³¹P in the s1/2–d3/2 shell model with a contact force

³¹P is modelled as one proton and two neutrons outside an inert ²⁸Si core, in the finite basis of the orbits 1s1/2 and 0d3/2 at ε = 0 and 1.3 MeV. They interact only through the contact force −C b³ δ(r₁ − r₂), for oscillator orbitals of length b, with C = 120 MeV for pairs of isospin 0 and 80 MeV for isospin 1. Bound the ground-state energy E, the lowest of 21 levels.

Bounds are rounded outwards (lower ones down, upper ones up). Gaps come from the printed numbers.

Diagonal elements of the interaction V, in MeV:
s1/2–s1/2, J = 0, 1: −3.25, −4.88
s1/2–d3/2, J = 1, 2: −2.38, −1.43 (T = 0) and 0, −0.63 (T = 1)
d3/2–d3/2, J = 0…3: −2.67, −2.40, −0.53, −2.40
Between J = 0 pairs in s1/2, d3/2, V ≈ [−3.25, −1.12; −1.12, −2.67].

Average over all determinants of protons (s1/2)¹, neutrons (s1/2)². Pair counts times means of the unrounded V, isospin 0 then 1, are 1.5·(−4.881) + 1.5·(−3.254) for s1/2–s1/2. With Σε = 0, this centroid gives E ≤ −12.20.

H is the sum over 3 pairs of V + (ε₁ + ε₂)/2, whose lowest eigenvalues, with their (J, T), are at least −5.048 (1, 0), −3.777 (0, 1), −2.692 (1, 0) and −1.101 (3, 0). So E ≥ 3·(−5.048) ≥ −15.15.

Minimizing ⟨H⟩ over two-body density matrices that obey necessary conditions gives a lower bound. Coupled to good angular momentum, the matrix has 15 entries, with ⟨T²⟩ ≥ 3/4. D, Q and G require ⟨O†O⟩ ≥ 0 for O = aa, a†a† and a†a, and T1 and T2 require ⟨O†O + OO†⟩ ≥ 0 for a†a†a† and a†a†a, in blocks labelled by the rank and isospin of O. Where a row's optimum clearly violates a block not yet imposed, one is named.
conditions | blocks, largest size | E ≥ | gap | violated eigenvalue | time
D | 6, 3 | −13.24 | 14% | G(2, 0): −0.046 | 20 ms
DQ | 12, 3 | −13.24 | 14% | G(2, 0): −0.046 | 30 ms
DG | 14, 4 | −12.72 | 4.3% | T2(5/2, 1/2): −0.014 | 30 ms
DQG | 20, 4 | −12.72 | 4.3% | T2(5/2, 1/2): −0.014 | 40 ms
+T1 | 27, 5 | −12.72 | 4.3% | T2(5/2, 1/2): −0.0091 | 40 ms
+T2 | 36, 17 | −12.64 | 2.7% | – | 90 ms
From above, Hartree–Fock (40 ms) gives −12.20 and diagonalization (21 states, 6 ms) gives −12.50. So −12.64 ≤ E ≤ −12.50 MeV, with the lower bound from the +T2 row, whose own certificate isn't printed. Gaps to that upper bound are shares of 5.15 MeV, the depth of V's lowest eigenvalue.

In the trial state, the DQG certificate's squares make up its gap of 0.22 MeV (G 54%, D 46%). Of its 8 G blocks, these matter most. Listed, from unrounded values, are the lowest eigenvalue at the DQ optimum, the MeV lost if the block is dropped, its squares' value in the trial state, and the main transitions in its leading square.
block | eigenvalue | loss | value | transitions
(2, 0) | −0.05 | 0.16 | 0.09 | 95% d3/2→s1/2
(1, 0) | −0.04 | 0.099 | 0.03 | 78% d3/2→d3/2, 21% d3/2→s1/2

The orbits' occupations (uncertified), and the number of pairs in the fullest J = 0 isotriplet, with I the total spin:
optimum | s1/2 | d3/2 | pairs | ⟨I²⟩
DQ | 2.66 | 0.34 | 1.50 | −0.3
DQG | 2.85 | 0.15 | 1.50 | 0.6
+T1 | 2.85 | 0.15 | 1.50 | 0.6
+T2 | 2.88 | 0.12 | 1.50 | 0.6
Hartree–Fock | 3.00 | 0 | 1.50 | 0.8
diagonalization | 2.93 | 0.07 | 1.47 | 0.8

Neighbouring nuclei, with the same H, have these two lower bounds and upper bound:
nucleus | DQG | +T2, proton number fixed exactly | E ≤
³⁰P | −5.01 | −5.01 | −5.00
³¹P | −12.72 | −12.51 | −12.50
³²P | −18.69 | −13.38 | −13.30
³³P | −21.88 | −16.40 | −16.38
For ³¹P itself, fixing the proton number sharpens the result to E ≥ −12.51 MeV. Removing a neutron from ³¹P changes E by 7.49 to 7.51 MeV. E(³⁰P) + E(³²P) − 2E(³¹P) is between 6.61 and 6.72, so ³¹P lies below its neighbours' mean.